Spectral gap of a quantum graph with 14 vertices and 20 wires

The wires are AB, AC, AL, BD, CD, CE, CF, DG, EH, EM, GH, GI, GJ, HJ, IJ of length 1; BK, FK, FN, HK, IK of length 3. The Hamiltonian is −d²/dx², with ψ continuous and outgoing slopes that add up to zero at each vertex, so λ₁ = 0. Bound the gap λ₂. How far does it rise when two vertices are merged?

Bounds are rounded outwards (lower ones down, upper ones up). Percentages and ratios come from the printed bounds.

Cutting AL, EM or FN disconnects the graph, so rearrangement compares it only with an interval of the same length 30 (Nicaise): λ₂ ≥ π²/900 ≥ 0.0109.

From above, take ψ linear on each wire, with A = 0, B = −1, C = 0, D = −1, E = −1, F = 3, G = −2, H = −2, I = −2, J = −2, K = −1, L = 0, M = −1, N = 9.

wire | ℓ | ∫ψ′² | ∫ψ | ∫ψ²
AB | 1 | 1 | −1/2 | 1/3
AC | 1 | 0 | 0 | 0
AL | 1 | 0 | 0 | 0
BD | 1 | 0 | −1 | 1
BK | 3 | 0 | −3 | 3
CD | 1 | 1 | −1/2 | 1/3
CE | 1 | 1 | −1/2 | 1/3
CF | 1 | 9 | 3/2 | 3
DG | 1 | 1 | −3/2 | 7/3
EH | 1 | 1 | −3/2 | 7/3
EM | 1 | 0 | −1 | 1
FK | 3 | 16/3 | 3 | 7
FN | 3 | 12 | 18 | 117
GH | 1 | 0 | −2 | 4
GI | 1 | 0 | −2 | 4
GJ | 1 | 0 | −2 | 4
HJ | 1 | 0 | −2 | 4
HK | 3 | 1/3 | −9/2 | 7
IJ | 1 | 0 | −2 | 4
IK | 3 | 1/3 | −9/2 | 7
all | 30 | 32 | −6 | 515/3

With its mean removed, λ₂ ≤ 32/(515/3 − (−6)²/30) = 480/2557 ≤ 0.1878.

On all such functions, ∫ψ′² − 0.18∫ψ² has the diagonal (2.82, 2.033, 3.76, 2.82, 2.82, 1.247, 3.76, 2.973, 2.033, 2.82, 0.6133, 0.94, 0.94, 0.1533) and the off-diagonals −1.03 for ℓ = 1 and −0.4233 for ℓ = 3. Of its pivots 2.82, 1.66, 3.30, 1.70, 2.41, 0.762, 3.01, 2.01, 1.60, −0.322, 5.62, 0.455, 0.568, 0.0041, one is negative, so these functions' gap exceeds 0.18. The rest of a general ψ vanishes at the vertices, adds its energy without a cross term, and costs at least π²/9. By Cauchy–Schwarz, 1/λ₂ ≤ 1/0.18 + 9/π², so λ₂ ≥ 0.1546. Dividing the wires into equal elements, the same two arguments give:

length | nodes | lower | upper | width/upper | time
1 | 24 | 0.1629 | 0.1657 | 1.7% | 1 ms
1/2 | 54 | 0.16329 | 0.16398 | 0.42% | 3 ms
1/4 | 114 | 0.16338 | 0.16356 | 0.11% | 7 ms
1/8 | 234 | 0.163405 | 0.163448 | 0.026% | 30 ms

On a wire of length ℓ, a solution of energy k² is fixed by its end values, which allows an exact count. The number of levels below k² is Σ⌊kℓ/π⌋ plus the number of negative Gaussian pivots of the vertex matrix with diagonal Σ cot kℓ and off-diagonals −1/sin kℓ.

Here every kℓ is below π, so only the pivots count.

k | pivots, A to N | count
0.40424 | 7.01, 4.13, 8.22, 4.27, 6.01, 1.92, 7.55, 5.08, 4.00, −0.470, 22.8, 1.16, 1.42, 1.9×10⁻⁵ | 1
0.40425 | 7.01, 4.13, 8.22, 4.27, 6.01, 1.92, 7.55, 5.08, 4.00, −0.470, 22.7, 1.16, 1.42, −3.3×10⁻⁵ | 2

The count alone gives 0.1634099 ≤ λ₂ ≤ 0.1634181, and its lower bound is 15 times the first one.

Merging is one constraint, so the new gap lies between λ₂ and λ₃. The same count gives λ₃ ≤ 0.3317, and is repeated for seven of the 91 pairs, starting where the trial ψ differs most.

merged | trial ψ at its vertices | new λ₂ ≥ | new λ₂ ≤ | change of midpoint
G with N | −2, 9 | 0.32460 | 0.32461 | +99%
F with G | 3, −2 | 0.24828 | 0.24829 | +52%
A with H | 0, −2 | 0.16934 | 0.16935 | +3.6%
A with E | 0, −1 | 0.16457 | 0.16458 | +0.71%
D with G | −1, −2 | 0.16964 | 0.16965 | +3.8%
H with M | −2, −1 | 0.16520 | 0.16521 | +1.1%
C with L | 0, 0 | 0.16408 | 0.16409 | +0.41%

Among these, the largest rise is 99%, for G with N.